Temple's inequality by Wick ordering in two dimensions

A particle in two dimensions has H = −∇² + V with V = x⁴ + y⁴ + x²y/5 + x² + y² (ħ²/2m = 1). E₀ is its lowest energy. Enclose E₀ from the mean and variance of H in a Gaussian.

Bounds are rounded outwards (lower ones down, upper ones up), and energy variances are rounded up. Gaps and percentages come from the rounded numbers as printed.

The ground state is unchanged by every reversal of coordinates that keeps V; let E₁ be the next such level. With V₀ = 9x²/4 + 9y²/4,
  V − V₀ = (x² − y²/10 − 29/40)² + (99/100)(y² − 31/44)² + (1/5)(xy + x/2)² + 3x²/20 − 179/176
V₀'s first such excited state is the one that grows as y times its Gaussian, at 3/2 + 3/2 + 3 = 6, so E₁ ≥ 6 − 179/176 > 49/10 = ρ. If E₁ ≥ ρ, then (H − E₀)(H − ρ) ≥ 0, so a state of mean energy η < ρ and variance σ² gives Temple's bounds η − σ²/(ρ − η) ≤ E₀ ≤ η.

If a Gaussian φ² gives x the variance α, the Wick powers :x²: = x² − α, :x³: = x³ − 3αx and :x⁴: = x⁴ − 6αx² + 3α² are orthogonal, with ⟨(:xⁿ:)²⟩ = n!αⁿ. Mixed powers are their products. In them, the constant term of Hφ/φ is η and the rest gives σ².

Take φ = e^(−x² − y²), with variances (1/4, 1/4). Then
  Hφ/φ = x⁴ + y⁴ + x²y/5 − 3x² − 3y² + 4
    = :x⁴: + :y⁴: + (1/5):x²y: − (3/2):x²: − (3/2):y²: + (1/20):y: + 23/8
  σ² = (3/32) + (3/32) + (1/5)²(1/32) + (3/2)²(1/8) + (3/2)²(1/8) + (1/20)²(1/4) ≤ 0.752
with 37% of that from :x²:. So η = 23/8 and E₀ ≥ 23/8 − 0.752/(49/10 − 23/8) = 40559/16200 > 2.503.

Take φ = e^(−5x²/6 − 5y²/6), with variances (3/10, 3/10). Then
  Hφ/φ = x⁴ + y⁴ + x²y/5 − 16x²/9 − 16y²/9 + 10/3
    = :x⁴: + :y⁴: + (1/5):x²y: + (1/45):x²: + (1/45):y²: + (3/50):y: + 421/150
  σ² = (243/1250) + (243/1250) + (1/5)²(27/500) + (1/45)²(9/50) + (1/45)²(9/50) + (3/50)²(3/10) ≤ 0.393
with 49% of that from :x⁴:. So η = 421/150 and E₀ ≥ 421/150 − 0.393/(49/10 − 421/150) > 2.618.

So 2.618 ≤ E₀ ≤ 2.807, a gap of 6.8% of the zero-point energy. Numerically (uncertified) E₀ ≈ 2.7842. On the same scale the lower bounds 2.503 and 2.618 miss it by 10% and 6.0%, and the upper bounds 2.875 and 2.807 by 3.3% and 0.82%.